The order of the levels of the Hellmann pseudopotential

In the continuum in three dimensions, H = −½∇² + V(r) in atomic units, with V(r) = −1/r + 20e^(−0.1r)/r. A level's label starts with its number of radial nodes plus ℓ + 1. In what order do the lowest levels come, and how short a proof does each step have?

Bounds are rounded outwards (lower ones down, upper ones up), and each staircase's heights away from the curve that it bounds, sometimes with an extra margin. Gaps between levels come from the printed numbers.

At a fixed energy ε, w = √r times the radial function obeys w″ = Qw in the variable ln r, with Q = (ℓ + ½)² + 2r²(V − ε). By Sturm's theorem its zeros count the sector's levels below ε, and raising Q can only remove zeros. So a staircase above Q can prove that one level is below ε, and a staircase below Q that the next is above. The table lists consecutive levels from a validated integration, with the running number of states, not counting spin. It then gives the gap to the next level, between the middles of their intervals and relative to the lower one's binding energy, a separating ε, and the fewest steps found for the two staircases, with at most 60 each and round radii.

level | E between | states | gap | ε | steps
1s | −0.014642 and −0.014641 | 1 | 2.5% | −0.0145 | 50 + 25
2p | −0.014275 and −0.014274 | 4 | 5.0% | −0.0139 | 19 + 16
3d | −0.013566 and −0.013565 | 9 | 7.4% | −0.0133 | 25 + 5
4f | −0.01257 and −0.01256 | 16 | 9.8% | −0.012 | 12 + 5
5g | −0.011339 and −0.011338 | 25 | 5.6% | −0.011 | 16 + 29
2s | −0.010701 and −0.010700 | 26 | 2.4% | – | none found
3p | −0.010447 and −0.010446 | 29 | 4.5% | −0.0102 | 36 + 14
6h | −0.0099751 and −0.0099750 | 40 | 0.16% | – | none found
4d | −0.0099593 and −0.0099592 | 45 | – | – | –

Two of these pairs of staircases are written out below. On a step of height ±k², let a be k times its length in ln r. Then y = w′/w becomes k(y + k tanh a)/(k + y tanh a) for +k², and k(y − k tan a)/(k + y tan a) for −k². A finite first step starts w at y = k, and the last step adds a zero if it's entered with y < −k. A wall is an infinitely high step, which starts w at zero or ends the count. Each row gives the radius where a step ends, its height (proved in interval arithmetic), a, the new y and the zeros so far. The proof itself uses unrounded a and y.

For 3d < −0.0133, Q = 6.25 − 2r + 0.0266r² + 40r e^(−0.1r), and a staircase above Q must give at least one zero:
r | height | a | y | zeros
27 | 136.8 | – | 11.70 | 0
31 | 44.3 | 0.9195 | 7.264 | 0
34 | 25.7 | 0.4683 | 5.830 | 0
36 | 14.4 | 0.2169 | 5.000 | 0
38 | 8.1 | 0.1539 | 4.285 | 0
40 | 2.7 | 0.08428 | 3.628 | 0
42 | −1.8 | 0.06546 | 3.007 | 0
44 | −5.6 | 0.1101 | 2.407 | 0
46 | −8.6 | 0.1304 | 1.826 | 0
48 | −10.9 | 0.1405 | 1.261 | 0
51 | −12.6 | 0.2152 | 0.4498 | 0
56 | −14 | 0.3499 | −0.8773 | 0
58 | −13.2 | 0.1275 | −1.386 | 0
60 | −12 | 0.1174 | −1.884 | 0
62 | −10.4 | 0.1057 | −2.373 | 0
64 | −8.5 | 0.09256 | −2.860 | 0
66 | −6.2 | 0.07662 | −3.346 | 0
69 | −2.3 | 0.06741 | −4.052 | 0
72 | 2.3 | 0.06454 | −4.776 | 0
75 | 7.6 | 0.1125 | −5.544 | 0
79 | 15.5 | 0.2046 | −6.635 | 0
84 | 26.7 | 0.3171 | −8.332 | 0
93 | 50.7 | 0.7247 | −14.27 | 0
120 | 149.4 | 3.116 | 12.86 | 1
∞ | wall | – | – | 1

For 4f > −0.0133, Q = 12.25 − 2r + 0.0266r² + 40r e^(−0.1r), and a staircase below Q must give no zeros:
r | height | a | y | zeros
37 | 11.25 | – | 3.354 | 0
43 | −1.23 | 0.1667 | 2.099 | 0
67 | −8.46 | 1.290 | −2.280 | 0
79 | 0.95 | 0.1606 | −3.385 | 0
∞ | 21.43 | – | k ≈ 4.629 | 0

For 4f < −0.012, Q = 12.25 − 2r + 0.024r² + 40r e^(−0.1r), and a staircase above Q must give at least one zero:
r | height | a | y | zeros
32 | 142.6 | – | 11.94 | 0
38 | 25.1 | 0.8610 | 5.800 | 0
42 | 5 | 0.2238 | 4.005 | 0
46 | −4.2 | 0.1864 | 2.644 | 0
50 | −10.4 | 0.2689 | 1.432 | 0
62 | −14.2 | 0.8106 | −1.809 | 0
67 | −10.7 | 0.2537 | −3.101 | 0
72 | −5.1 | 0.1625 | −4.481 | 0
78 | 3.6 | 0.1519 | −6.513 | 0
87 | 20.5 | 0.4944 | −13.00 | 0
115 | 99.7 | 2.786 | 10.58 | 1
∞ | wall | – | – | 1

For 5g > −0.012, Q = 20.25 − 2r + 0.024r² + 40r e^(−0.1r), and a staircase below Q must give no zeros:
r | height | a | y | zeros
38 | 12.9 | – | 3.592 | 0
45 | −1.16 | 0.1821 | 2.102 | 0
71 | −8.21 | 1.307 | −2.287 | 0
84 | 1.57 | 0.2107 | −3.264 | 0
∞ | 22.34 | – | k ≈ 4.727 | 0